Rydberg blockade on a 5×2 array, at detuning Δ = 1

10 atoms sit on a square grid of spacing 1:
  1  2
  3  4
  5  6
  7  8
  9 10
A radius of 2.1 blockades 27 pairs. No such pair may be doubly excited. In units of half the Rabi frequency, H = −Σ σˣᵢ − Δk on the allowed configurations, where k counts excited atoms and Δ = 1. Bound the lowest energy E₀.

Bounds, including those on Hψ/ψ, ⟨k⟩ and the cliques' levels, are rounded outwards (lower ones down, upper ones up). Widths come from the printed bounds.

Keeping the blockade only inside the cliques {1,2,3,4}, {5,9}, {6,7,8,10} enlarges the space, which can only lower the energy. Each clique is then a superatom whose drive grows as √size, with lowest level −(1 + √(1 + 4×4))/2 > −2.562 and −(1 + √(1 + 4×2))/2 = −2, so E₀ ≥ −2×2.562 − 2 = −7.124.

Off-diagonal elements are ≤ 0, so E₀ ≥ min Hψ/ψ for any ψ > 0 (Barta). The N(k) configurations with k excitations leave at most F(k) atoms free to be excited. Take ψ = 0.72ᵏ. Then Hψ/ψ (last column) is lowest for an excited set that leaves the most free:
k | N | such a set | its free atoms | F | −k/0.72 − k − 0.72F ≥
0 | 1 | {} | {1…10} | 10 | −7.2
1 | 10 | {1} | {6…10} | 5 | −5.99
2 | 18 | {1,6} | {9} | 1 | −5.5
3 | 2 | {1,6,9} | {} | 0 | −7.17
So this ψ gives E₀ ≥ −7.20. From above, ψ = 0.65ᵏ weights the rows by N×0.4225ᵏ ≈ 1, 4.23, 3.21, 0.151. The unrounded weights give ⟨k⟩ ≥ 1.2927, so E₀ ≤ −(1 + 2/0.65)⟨k⟩ ≤ −5.27.

Now let ψ be any function of k. Barta gives E₀ ≥ −6.01 if every ratio r(k) = ψ(k+1)/ψ(k) has F(k)r(k) ≤ 6.01 − k − k/r(k−1). Rounding each down:
  r(0) = 6.01/10 → 0.601
  r(1) = (6.01 − 1 − 1/0.601)/5 → 0.669
  r(2) = (6.01 − 2 − 2/0.669)/1 → 1.02
and finally 6.01 − 3 − 3/1.02 ≈ 0.069 ≥ 0. This is a tridiagonal eigenproblem with squared off-diagonals (k+1)F(k) = 10, 10, 3. Rayleigh's upper bound replaces F(k) by its mean (k+1)N(k+1)/N(k), giving 10, 2²×18/10 ≈ 7.20, 3²×2/18 ≈ 1.00.

Or each excited atom brings its own factor:
atoms | neighbours | factor | true occupation ≈
1, 2, 9, 10 | 1: {2,3,4,5} | 0.82 | 0.24
3, 4, 7, 8 | 3: {1,2,4,5,6,7} | 0.43 | 0.05
5, 6 | 5: {1,3,4,6,7,8,9} | 0.82 | 0.15
Of the 31 configurations, none is worse than the first of these three:
  {1,6,9} excited, none free: −3 − 3/0.82 ≥ −6.659
  {4,7} excited, none free: −2 − 2/0.43 ≥ −6.652
  none excited, all free: −6×0.82 − 4×0.43 ≥ −6.640
So E₀ ≥ −6.659, against −7.20 with one factor.

Barta's and Rayleigh's bounds, each optimized separately, with parameters counted after symmetry and widths relative to the 2.47816 that driving provably gains below −3:
  ψ(k), from the two tridiagonal eigenvalues (3 parameters): [−6.0001, −5.3419], 27%
  a factor per excited atom (3 parameters): [−6.6508, −5.3748], 51%
  × a function of k (5 parameters): [−5.7927, −5.4288], 15%
  × a factor per free atom (8 parameters): [−5.4816, −5.4780], 0.15%
  × pair factors at distance 2 in the blockade graph (9 parameters): [−5.478161, −5.478160], <0.001%
  eigenvector (all 31 configurations): [−5.478161, −5.478160]

Eigenvectors also give E₀ ≥ −5.1274 at Δ = 0.75 and −5.8718 at 1.25. By concavity in Δ, the ground state's ⟨k⟩ lies between 4(5.47816 − 5.1274) = 1.40304 and 4(5.8718 − 5.47816) = 1.57456.